Relaxation rate of a birth–death process with mate-limited reproduction

A count n = 0, 1, 2, … rises by one at rate b(n) = 6 + 0.25n²/(n + 1) (inflow + mate-limited reproduction) and falls by one at rate d(n) = 4n (decay). Bound the generator's gap Δ, with no cut-off on n.

Bounds are rounded outwards (lower ones down, upper ones up), and the constant B in Hardy's inequality is rounded up. Percentages come from the printed bounds.

For any observable f, the differences f(n+1) − f(n) decay under a tridiagonal matrix whose row n is −d(n), a(n) = b(n) + d(n+1), −b(n+1). Constants drop out, so its lowest level is Δ. A positive trial vector with successive ratios v(n) gives Chen's Barta-type bound Δ ≥ inf κ(n), κ = a(n) − d(n)/v(n−1) − b(n+1)v(n).
With v = 1, κ = (15n² + 45n + 31)/[4(n + 1)(n + 2)], and runs 3.875, 91/24, 181/48, 3.7625, 3.76, 3.76, …. Its infimum is the limit n → ∞, so Δ ≥ 15/4.

From π(n+1)/π(n) = b(n)/d(n+1), the equilibrium π runs 0.22, 0.32, 0.25, 0.13, 0.054, 0.018, 0.0054, …, with median 1. Hardy's inequality gives Δ ≥ 1/(4B), where B is the largest product of a tail's probability and the resistance Σ1/(πb) between it and the median. From the unrounded π, the largest on each side are 1/b(0) = 1/6 for n = 0 and 0.210 × 1.14 for n ≥ 3. So Δ ≥ 1/(4 × 0.24) ≥ 1.04.

To force κ ≥ x, take p(n) = b(n+1)v(n) from the pivots p(n) = a(n) − x − b(n)d(n)/p(n−1):
n | b | d | a | p at x = 3.79, rounded down | at 3.8, up
0 | 6 | 0 | 10 | 6.21 | 6.2
1 | 6.125 | 4 | 14.125 | 6.389 | 6.374
2 | 19/3 | 8 | 55/3 | 6.613 | 6.585
3 | 6.5625 | 12 | 22.5625 | 6.864 | 6.804
4 | 6.8 | 16 | 26.8 | 7.159 | 7.01
5 | 169/24 | 20 | 745/24 | 7.579 | 7.152
6 | 51/7 | 24 | 247/7 | 8.424 | 7.038
7 | 7.53125 | 28 | 39.53125 | 10.7 | 5.769
8 | 70/9 | 32 | 394/9 | – | −3.164
As p(7) ≥ (4/3)b(8), continue with v = 4/3. Then κ(8 + j) − 3.79 ≥ (275j³ + 6813j² + 54897j + 142770)/[300(j + 9)(j + 10)] ≥ 0, so Δ ≥ 3.79. The pivot −3.164 shows that a finite block has a level at or below 3.8, so Δ ≤ 3.8.

The same two tests, with x optimized:
pivots kept | tail v | Δ ≥ | Δ ≤ | width over the best upper bound | seconds
2 | 1 | 3.749 | 6.71 | 78% | 0.09
3 | 51/50 | 3.763 | 5.19 | 38% | 0.09
5 | 51/50 | 3.7888 | 4.07 | 7.4% | 0.09
7 | 51/50 | 3.79544 | 3.830 | 0.91% | 0.09
9 | 51/50 | 3.79626 | 3.7989 | 0.070% | 0.08
10 | 51/50 | 3.79631 | 3.79693 | 0.016% | 0.1
12 | 51/50 | 3.79632 | 3.79636 | 0.0011% | 0.09

So 3.79632 ≤ Δ ≤ 3.79636, a width of 0.0011% of the upper bound. Hardy reaches 27% of that bound, and v = 1 reaches 99%. The test function n has ⟨b⟩/Var n ≈ 6.27/1.65, about 1.00 times that bound (uncertified).